Ground-state bootstrap of three coupled Kerr oscillators with one- and two-photon driving

Bosonic modes a, b and c have, with no cut-off on the number of quanta,
  H = a†²a² − a†a − 0.25(a†² + a²) + 2b†²b² + 2b†b − (b† + b) + 0.5c†²c² + 0.25(a†b + b†a) − a†c†ac.
Bound its lowest eigenvalue E₀ on both sides.

Bounds, including derived ones, are rounded outwards (lower ones down, upper ones up). Widths, growth factors and percentages come from the printed numbers.

H conserves c†c. Means are taken in a ground state, averaged over all phase rotations that fix H and complex conjugation, so they are real. The equations of motion are
  [a, H] = 2a†a² − c†ac − 0.5a† − a + 0.25b
  [b, H] = 4b†b² + 0.25a + 2b − 1
  [c, H] = −a†ac + c†c²
Stationarity, ⟨[O, H]⟩ = 0, gives
  O = a: 2⟨a†a²⟩ − ⟨c†ac⟩ − 1.5⟨a⟩ + 0.25⟨b⟩ = 0
  O = b: 4⟨b†b²⟩ + 0.25⟨a⟩ + 2⟨b⟩ − 1 = 0
  O = a²: 4⟨a†a³⟩ − 2⟨c†a²c⟩ − ⟨a†a⟩ + 0.5⟨ab⟩ − 0.5 = 0
  O = a†b: −2⟨a†b†a²⟩ + 4⟨b†²ab⟩ + ⟨b†c†ac⟩ + 0.25⟨a†a⟩ + 0.5⟨ab⟩ + 3⟨b†a⟩ − 0.25⟨b†b⟩ − ⟨a⟩ = 0
  O = ab: 2⟨a†a²b⟩ + 4⟨b†ab²⟩ − ⟨c†abc⟩ + 0.25⟨a²⟩ + ⟨ab⟩ − 0.5⟨b†a⟩ + 0.25⟨b²⟩ − ⟨a⟩ = 0
No operator lowers the ground energy, so ⟨O†[H, O]⟩ ≥ 0:
  O = a: −2⟨a†²a²⟩ + ⟨a†c†ac⟩ + 0.5⟨a²⟩ + ⟨a†a⟩ − 0.25⟨b†a⟩ ≥ 0
  O = a†: 2⟨a†²a²⟩ − ⟨a†c†ac⟩ − 0.5⟨a²⟩ + 3⟨a†a⟩ + 0.25⟨b†a⟩ − ⟨c†c⟩ − 1 ≥ 0
  O = b: −4⟨b†²b²⟩ − 0.25⟨b†a⟩ − 2⟨b†b⟩ + ⟨b⟩ ≥ 0
  O = b†: 4⟨b†²b²⟩ + 0.25⟨b†a⟩ + 10⟨b†b⟩ − ⟨b⟩ + 2 ≥ 0
  O = a†a: ⟨a²⟩ − 0.25⟨b†a⟩ ≥ 0
  O = a†b: 2⟨a†²b†a²b⟩ − 4⟨a†b†²ab²⟩ − ⟨a†b†c†abc⟩ − 0.25⟨a†b†a²⟩ − 0.5⟨b†a²b⟩ + ⟨a†b†ab⟩ + 0.25⟨b†²ab⟩ − 4⟨b†²b²⟩ − ⟨b†c†bc⟩ + ⟨a†ab⟩ − 0.25⟨b†a⟩ − 3⟨b†b⟩ + ⟨b⟩ ≥ 0

With squares only, the optimum has ⟨(c†c − 3)(c†c − 4)⟩ = −0.22, which no whole number of quanta allows. Imposing the sign of such products, near the mean numbers that diagonalization gives for the Kerr modes and their total, closes 12% of its distance from the best upper bound found below.

By themselves, squares O†O with O above degree 2 add nothing, since their leading terms can't cancel. They count in the rows that impose both ⟨O†O⟩ ≥ 0 and ⟨O†[H, O]⟩ ≥ 0, which do not use the products. The table has the least and greatest ⟨H⟩ that the constraints allow, for all O up to a degree, from exactly checked semidefinite duals. The width between them is relative to 2.33, the best upper bound's gain over the best coherent state, whose energy is about −1.818.

constraints | free moments | lower | upper | width | seconds
squares only | 47 | −4.352 | none | — | 0.1
squares and such products | 47 | −4.327 | none | — | 0.2
both, degree 2 | 74 | −4.28 | −0.65 | 1.6 | 0.4
both, degree 3 | 214 | −4.204 | −2.60 | 0.69 | 8

A trial state with 18 oscillator states a mode gives E₀ ≤ −4.143. With constraints left out at degree 3, each bound's distance from the opposite end of the best interval, [−4.204, −4.143], grows by the factor in brackets:

restriction | lower | upper
O above degree 2 only annihilates | −4.235 (×1.5) | −0.65 (×2.2)
O above degree 2 has at most one creation operator | −4.230 (×1.4) | −0.69 (×2.2)
no O above degree 2 mixes modes | −4.209 (×1.1) | −1.42 (×1.7)
⟨O†[H, O]⟩ ≥ 0 only to degree 2, stationarity kept | −4.221 (×1.3) | −0.72 (×2.2)
⟨O†O⟩ only to degree 2 | −4.230 (×1.4) | −2.25 (×1.2)

With ⟨H⟩ at most the trial state's energy, the constraints bound other means, beside uncertified values.

mean of | certified at degree 3 | an optimum with squares only
a†a | [2.46, 3.05] | 2.82
b†b | [0.216, 0.280] | 0.25
c†c | [2.76, 3.76] | 3.32
a†²a² | [4.0, 6.8] | 5.51
a† + a | [−3.1, −1.0] | −2.09
a†² + a² | [2.2, 3.5] | 3.32
a†b + b†a | [−1.62, −0.78] | −1.21
a†b† + ab | [−1.47, −0.61] | −1.09
a†b†ab | [0.56, 0.81] | 0.68

The best coherent state, rounded to a = −1.3, b = 0.5 and c = −1.3, gives E₀ ≤ −1.806. On the Fock states |2, 0, 3⟩, |2, 1, 3⟩, |3, 0, 3⟩, |3, 1, 3⟩, |4, 0, 3⟩,
  H = [−3, −1, 0, 0, −0.5√3; −1, −1, 0.25√3, 0, 0; 0, 0.25√3, −3, −1, 0; 0, 0, −1, −1, 0.5; −0.5√3, 0, 0, 0.5, −1],
and the vector (1, 0.46, −0.64, −0.3, 0.37) gives E₀ ≤ −3.77. The ratio ⟨a†²a²⟩/⟨a†a⟩² is in [0.42, 1.13], which doesn't decide between bunching and antibunching.